Anisotropic chiral Rabi model: which of two sectors lies lower

A doublet (σz = ±1, σ₊ = σ₋† = |↑⟩⟨↓|) couples to untruncated oscillators a and b. In units of a's quantum,
H = a†a + 2b†b + 1.5σz + 0.8(aσ₊ + a†σ₋) + 0.2(b†σ₊ + bσ₋).
E₁ is the lowest energy among the states that H connects to |0,0,↓⟩ (no quanta in a, none in b), and E₂ the same for |0,0,↑⟩. Enclose E₂ − E₁.

Bounds are rounded outwards (lower ones down, upper ones up), and pivots are rounded down. Gaps come from the printed numbers.

First sector. aσ₊ annihilates |0,0,↓⟩, and b†σ₊ and a†σ₋ alternately generate |0,0,↓⟩, |0,1,↑⟩, |1,1,↓⟩, |1,2,↑⟩, |2,2,↓⟩, …. In this chain d(n) = ⟨n|H|n⟩ and β(n) = ⟨n−1|H|n⟩², counting sites from 0.
|j,j,↓⟩: d(2j) = j + 2j − 1.5 = 3j − 1.5, β(2j) = 0.64j.
|j,j+1,↑⟩: d(2j+1) = j + 2(j+1) + 1.5 = 3j + 3.5, β(2j+1) = 0.04(j+1).
Thus d = −1.5, 3.5, 1.5, 6.5, 4.5, 9.5, 7.5, 12.5, … and β = 0, 0.04, 0.64, 0.08, 1.28, 0.12, 1.92, 0.16, ….

Second sector. bσ₋ annihilates |0,0,↑⟩, and a†σ₋ and b†σ₊ alternately generate |0,0,↑⟩, |1,0,↓⟩, |1,1,↑⟩, |2,1,↓⟩, |2,2,↑⟩, ….
|j,j,↑⟩: d(2j) = j + 2j + 1.5 = 3j + 1.5, β(2j) = 0.04j.
|j+1,j,↓⟩: d(2j+1) = (j+1) + 2j − 1.5 = 3j − 0.5, β(2j+1) = 0.64(j+1).
Thus d = 1.5, −0.5, 4.5, 2.5, 7.5, 5.5, 10.5, 8.5, … and β = 0, 0.64, 0.04, 1.28, 0.08, 1.92, 0.12, 2.56, ….

In the first sector, ψ = (20, −1) has Σψ² = 401 and Σdψ² = −600 + 3.5 = −596.5, and the links subtract 2(20√0.04) ≥ 8, so ⟨H⟩ ≤ (−596.5 − 8)/401 ≤ −1.507. For any weight q > 0, a link can lower the energy by at most qψ(n)² + (β/q)ψ(n−1)², by a completed square. So H ≥ diag R, with R(n) = d(n) − q(n) − β(n+1)/q(n+1) and q(0) = 0. In the second sector, q(2j) = 1.6j and q(2j+1) = 1.6(j+1) give
R(2j) = 3j + 1.5 − 1.6j − 0.4 = 1.4j + 1.1,
R(2j+1) = 3j − 0.5 − 1.6(j+1) − 0.025 = 1.4j − 2.125.
Beyond site 3, R(n) ≥ R(5) = 0.675 ≥ x = −0.789, so there the pivots of H − x, eliminated inwards by p(n) = d(n) − x − β(n+1)/p(n+1), are at least q(n). From q(4) = 3.2, rounding down:
p(3): 3.289 − 0.08/3.2 → 3.264
p(2): 5.289 − 1.28/3.264 → 4.896
p(1): 0.289 − 0.04/4.896 → 0.28
p(0): 2.289 − 0.64/0.28 → 0.003
All are positive, so E₂ ≥ −0.789 > −1.507 ≥ E₁.

Conversely, for E₂, ψ = (7, −20, 1) has Σψ² = 450 and Σdψ² = 73.5 − 200 + 4.5 = −122, and the links subtract 2(140√0.64 + 20√0.04) ≥ 232, so ⟨H⟩ ≤ (−122 − 232)/450 ≤ −0.786. For E₁, q(2j) = 2.5j and q(2j+1) = 2.5(j+1) give
R(2j) = 3j − 1.5 − 2.5j − 0.016 = 0.5j − 1.516,
R(2j+1) = 3j + 3.5 − 2.5(j+1) − 0.256 = 0.5j + 0.744.
Beyond site 3, R(n) ≥ R(4) = −0.516 ≥ x = −1.51, and from q(4) = 5:
p(3): 8.01 − 1.28/5 → 7.754
p(2): 3.01 − 0.08/7.754 → 2.999
p(1): 5.01 − 0.64/2.999 → 4.796
p(0): 0.01 − 0.04/4.796 → 0.001
Hence 0.718 ≤ E₂ − E₁ ≤ −0.786 + 1.51 = 0.724.

With more digits, and the two gaps' sum relative to the splitting of about 0.720:
last site kept | E₁ | E₂ | both gaps/splitting | decided | time
1 | [−1.50842, −1.50798] | [−0.803, −0.780] | 0.033 | yes | 6 ms
2 | [−1.5083430, −1.5083409] | [−0.78792, −0.78736] | 7.8e-4 | yes | 6 ms
3 | [−1.508342253, −1.508342211] | [−0.7879028, −0.7878983] | 6.3e-6 | yes | 5 ms
So 0.7204394 ≤ E₂ − E₁ ≤ 0.7204440 from the last row, against 1 without the coupling. The last row's upper states have ⟨a†a⟩ ≈ 1.24e-4, ⟨b†b⟩ ≈ 0.00186 and ⟨σz⟩ ≈ −0.997, against ⟨a†a⟩ ≈ 0.891, ⟨b†b⟩ ≈ 0.00166 and ⟨σz⟩ ≈ −0.780 (uncertified).

With the couplings scaled by λ:
λ | E₂ − E₁
0.25 | [0.980, 0.981]
0.5 | [0.923, 0.924]
0.75 | [0.834, 0.835]
1 | [0.720, 0.721]
1.25 | [0.588, 0.589]
1.5 | [0.442, 0.443]
2 | [0.124, 0.125]